The order of the low levels of two electrons on six charges 2/3 (centred pentagon, R = 2.5 bohr)

Two electrons move in the continuum around fixed point charges: X(2), X(3), X(4), X(5) and X(6) go round a regular pentagon, at a distance R from X(1) at its centre, where R = 2.5. In atomic units Ĥ = h₁ + h₂ + 1/r₁₂, with h = −∇²/2 − (2/3)/r_X(1) − (2/3)/r_X(2) − (2/3)/r_X(3) − (2/3)/r_X(4) − (2/3)/r_X(5) − (2/3)/r_X(6). Energies omit the Coulomb energy among the centres, 5·(4/9)/2.5 + 5·(4/9)/2.939 + 5·(4/9)/4.755 ≈ 2.112. The point group is D5h, with X(1) at (0, 0, 0) and X(2) at (2.50, 0, 0) and the others placed by symmetry. Levels are numbered 1¹A₁′, 2¹A₁′, … in each sector. How much of their order can be proved?

Bounds are rounded outwards (lower ones down, upper ones up). Gaps come from the printed numbers.

The states of h below −0.367 are counted by the eigenvalues above 1 of its Birman–Schwinger kernel. Expanding that in 1224 Sturmians, with a bound on the rest, shows that eigenvalue number 29 is at most 0.983, so there are only 28: 5×a₁′ + 4×e₁′ + 3×a₂″ + 3×e₂′ + 2×e₁″ + e₂″. Gaussian orbitals |i⟩ approximate those, and e₂′ + e₁′ + a₁′ + e₁″ more allow for correlation. Bounds on their residuals prove h ≥ Σ eᵢ|i⟩⟨i| − 0.367(1 − P), where P projects on all 35. These are the main ones used below, with their radius about the centre of charge, their mean inverse distance from each kind of centre (which shows where they sit) and their e:

orbital | √⟨r²⟩ | ⟨1/r_X(1)⟩ | ⟨1/r_X(2)⟩ | e
1a₁′ | 1.92 | 0.79 | 0.41 | −1.5303
1e₁′ | 2.71 | 0.44 | 0.42 | −1.1921
1a₂″ | 2.91 | 0.43 | 0.31 | −0.9311
2a₁′ | 3.21 | 0.60 | 0.35 | −0.9188
1e₂′ | 3.2 | 0.35 | 0.40 | −0.8985
1e₁″ | 3.9 | 0.30 | 0.27 | −0.6843
3a₁′ | 4.0 | 0.30 | 0.26 | −0.6706
2e₁′ | 5.0 | 0.28 | 0.24 | −0.6134

Without repulsion a configuration has its bare energy, the sum of its e. A state with an electron outside P is only known to lie above −1.5303 − 0.367 = −1.8973, a ceiling on every bound from these orbitals. Bazley's projection restores part of the repulsion: by Cauchy–Schwarz, 1/r₁₂ is at least the operator that is (Q r₁₂ Q)⁻¹ on a set Q of configurations and 0 elsewhere, so that replacement lowers every level. Here Q holds all 1225 products, and the true Ĥ in the same space gives upper bounds (29 s). Each gap is relative to the level's distance below the one-electron ion at −1.530.

level | leading configuration (uncertified) | its bare energy | lower | upper | gap
1¹A₁′ | (1a₁′)² 90% | −1.5303 − 1.5303 = −3.0606 | −2.626 | −2.611 | 1.4%
1³E₁′ | 1a₁′ 1e₁′ 97% | −1.5303 − 1.1921 = −2.7224 | −2.422 | −2.416 | 0.68%
1¹E₁′ | 1a₁′ 1e₁′ 91% | −1.5303 − 1.1921 = −2.7224 | −2.314 | −2.297 | 2.2%
1¹E₂′ | 1a₁′ 1e₂′ 59% | −1.5303 − 0.8985 = −2.4288 | −2.170 | −2.163 | 1.1%
1³A₂″ | 1a₁′ 1a₂″ 95% | −1.5303 − 0.9311 = −2.4614 | −2.160 | −2.151 | 1.4%
1³A₁′ | 1a₁′ 2a₁′ 94% | −1.5303 − 0.9188 = −2.4491 | −2.155 | −2.143 | 2.0%
1³E₂′ | 1a₁′ 1e₂′ 96% | −1.5303 − 0.8985 = −2.4288 | −2.136 | −2.124 | 2.0%
1¹A₂″ | 1a₁′ 1a₂″ 86% | −1.5303 − 0.9311 = −2.4614 | −2.112 | −2.095 | 3.0%
2¹A₁′ | 1a₁′ 2a₁′ 51% | −1.5303 − 0.9188 = −2.4491 | −2.099 | −2.069 | 5.6%
1³A₂′ | (1e₁′)² 97% | −1.1921 − 1.1921 = −2.3842 | −2.094 | −2.087 | 1.3%
3¹A₁′ | (1e₁′)² 45% | −1.1921 − 1.1921 = −2.3842 | −2.012 | −1.998 | 3.0%
2¹E₂′ | (1e₁′)² 52% | −1.1921 − 1.1921 = −2.3842 | −2.010 | −1.987 | 5.0%
1¹E₁″ | 1a₁′ 1e₁″ 82% | −1.5303 − 0.6843 = −2.2146 | −1.968 | −1.961 | 1.6%
1³E₁″ | 1a₁′ 1e₁″ 91% | −1.5303 − 0.6843 = −2.2146 | −1.962 | −1.955 | 1.6%
2³A₁′ | 1a₁′ 3a₁′ 91% | −1.5303 − 0.6706 = −2.2009 | −1.956 | −1.948 | 1.9%
4¹A₁′ | 1a₁′ 3a₁′ 68% | −1.5303 − 0.6706 = −2.2009 | −1.944 | −1.929 | 3.8%
2³E₁′ | 1a₁′ 2e₁′ 89% | −1.5303 − 0.6134 = −2.1437 | −1.933 | −1.925 | 2.0%
2¹E₁′ | 1a₁′ 2e₁′ 73% | −1.5303 − 0.6134 = −2.1437 | −1.926 | −1.916 | 2.6%

The same calculation puts every other level at −1.898 or above, so exactly 5·1 + 5·2 + 4·3 + 4·6 = 51 states lie lower, counting each level's spin and spatial degeneracy. The proved order is 1¹A₁′ < 1³E₁′ < 1¹E₁′ < 1¹E₂′ < {1³A₂″, 1³A₁′} < 1³E₂′ < {1¹A₂″, 2¹A₁′, 1³A₂′} < {3¹A₁′, 2¹E₂′} < {1¹E₁″, 1³E₁″, 2³A₁′} < {4¹A₁′, 2³E₁′, 2¹E₁′}, with chains of overlapping enclosures in braces. Within braces, 1¹A₂″ lies below 1³A₂′; 1¹E₁″ lies below 2³A₁′; 4¹A₁′ lies below 2¹E₁′. Repulsion puts 1³E₂′ below 1¹A₂″, although 1a₁′ 1e₂′ starts 0.0326 above 1a₁′ 1a₂″.

Separate Temple–Lehmann bounds with correlated Gaussians narrow 1¹A₁′ to [−2.61428561, −2.61427964], 1³E₁′ to [−2.4175856, −2.4175656], 1¹E₁′ to [−2.3014292, −2.3013688], 2¹A₁′ to [−2.07781, −2.07753] and 3¹A₁′ to [−2.00289, −2.00229]. That sharpens the order to 1¹A₁′ < 1³E₁′ < 1¹E₁′ < 1¹E₂′ < {1³A₂″, 1³A₁′} < 1³E₂′ < 1¹A₂″ < 1³A₂′ < 2¹A₁′ < {2¹E₂′, 3¹A₁′} < {1¹E₁″, 1³E₁″, 2³A₁′} < {4¹A₁′, 2³E₁′, 2¹E₁′}. Within braces, 1¹E₁″ lies below 2³A₁′; 4¹A₁′ lies below 2¹E₁′.

Where one configuration makes up at least half of both a triplet and a singlet of the same symmetry, the best of these enclosures test Hund's rule. The means are those of the pure configuration in each spin:

configuration | levels | ⟨r₁₂⟩ | ⟨1/r₁₂⟩ | singlet − triplet | lower level
1a₁′ 1e₁′ | 1³E₁′, 1¹E₁′ | 3.54, 2.62 | 0.323, 0.489 | [0.1161364, 0.1162168] | triplet
1a₁′ 1a₂″ | 1³A₂″, 1¹A₂″ | 3.48, 3.00 | 0.332, 0.427 | [0.039, 0.065] | triplet
1a₁′ 2a₁′ | 1³A₁′, 2¹A₁′ | 3.53, 3.29 | 0.325, 0.469 | [0.06519, 0.07747] | triplet
1a₁′ 1e₂′ | 1³E₂′, 1¹E₂′ | 3.56, 3.46 | 0.321, 0.374 | [−0.046, −0.027] | singlet
1a₁′ 1e₁″ | 1³E₁″, 1¹E₁″ | 4.08, 4.04 | 0.283, 0.304 | [−0.013, 0.001] | undecided
1a₁′ 3a₁′ | 2³A₁′, 4¹A₁′ | 4.23, 4.20 | 0.272, 0.291 | [0.004, 0.027] | triplet
1a₁′ 2e₁′ | 2³E₁′, 2¹E₁′ | 5.02, 4.97 | 0.239, 0.274 | [−0.001, 0.017] | undecided